Temple and Schur bounds for Ni₃Fe as a cubane

Site 1 is Fe³⁺ (s = 5/2); sites 2, 3, 4 are Ni²⁺ (s = 1). H = Σ J Sᵢ·Sⱼ over 6 bonds (model values, cm⁻¹):
J = 34 on 1–2
J = 30 on 1–3, 1–4
J = 8 on 2–3
J = 7 on 2–4
J = 6 on 3–4
Bound E(S), the lowest energy of total spin S, and find the ground state's spin.

Bounds are rounded outwards (lower ones down, upper ones up), and the squared elements w and the terms of Schur's sum are rounded up. Errors and differences come from the printed numbers.

With S(…) summing spins, H is H₀ = 8 S₂·S₃ + 6 S(2,3)·S₄ + 30 S₁·S(2,3,4) plus V = 4 S₁·S₂ + S₂·S₄. If S(2,3) and S(2,3,4) have spins a and b, H₀ has Kambe's levels ε = a(a+1) − 12 b(b+1) + 15 S(S+1) − 153.25. Piece by piece,
  S₂·S(1,4) ≥ −1×(7/2 + 1) = −4.5
  3 S₁·S₂ ≥ −3×1×(5/2 + 1) = −10.5
Pairs in several pieces get their full J: 3 + 1 = 4 on 1–2. So V ≥ −4.5 − 10.5 = −15.

By Weyl, a sector's nth level is at least its nth ε − 15; ρ is this bound for n = 2. Its first Kambe state has ⟨H⟩ = η ≥ E, where each bond of V adds J × projection factors × the dot product of the groups it joins. V's squared elements w to other states follow from 6j symbols, and only nonzero ones are listed. Temple gives E ≥ η − Σw/(ρ − η) if η < ρ. The Schur complement gives E ≥ L if L < ρ and Σ w/(ε − 15 − L) ≤ η − L.

S = 1/2, 3 multiplets: (a, b) = (2, 3) at ε = −280, (1, 2) at −212, (2, 2) at −208.
  η = −280 + 4×(1/3)×(−10) + 1×(1/2)×2 = −877/3, between −292.33334 and −292.33333, and ρ = −227.
  To (1, 2) at −212: w = 4²×7/24 < 4.667
  To (2, 2) at −208: w = 4²×7/72 < 1.556
  Temple: E ≥ −292.33334 − 6.223/65.33333 ≥ −292.4286.
  Schur: L = −292.4271 works, as 4.667/65.4271 + 1.556/69.4271 ≤ 0.07134 + 0.02242 = 0.09376 ≤ 0.09376.

S = 3/2, 6 multiplets: (a, b) = (2, 3) at ε = −235, (1, 2) at −167, (2, 2) at −163, (0, 1) at −121, …
  η = −235 + 4×(1/3)×(−17/2) + 1×(1/2)×2 = −736/3, between −245.333334 and −245.333333, and ρ = −182.
  To (1, 2) at −167: w = 4²×16/15 < 17.067
  To (2, 2) at −163: w = 4²×16/45 < 5.6889
  Temple: E ≥ −245.333334 − 22.7559/63.333333 ≥ −245.6927.
  Schur: L = −245.6854 works, as 17.067/63.6854 + 5.6889/67.6854 ≤ 0.26799 + 0.08405 = 0.35204 ≤ 0.352066.

Diagonalization certifies −292.41495 ≤ E(1/2) ≤ −292.41494. Errors from that upper end, relative to η − E ≈ −292.33333 + 292.41494 = 0.08161, with Schur and Ritz keeping the lowest Kambe states exactly:
  Weyl: ≥ −295 (3168%)
  Temple: ≥ −292.4286 (17%)
  1 state: ≥ −292.4271 (15%), ≤ −292.33333 (100%)
  2 states: ≥ −292.41571 (0.94%), ≤ −292.3964 (23%)
Second-order perturbation theory, −292.33333 − 4.667/68 − 1.556/72 ≈ −292.4236, is too low by 11% of η − E.

For other spins Weyl gives E(5/2) ≥ −175 from (2, 3), E(7/2) ≥ −70 from (2, 3), E(9/2) ≥ 65 from (2, 3), and no less for the rest. So S = 1/2 is lowest, by between −245.6854 + 292.41494 = 46.72954 and −245.333333 + 292.41495 = 47.081617 cm⁻¹.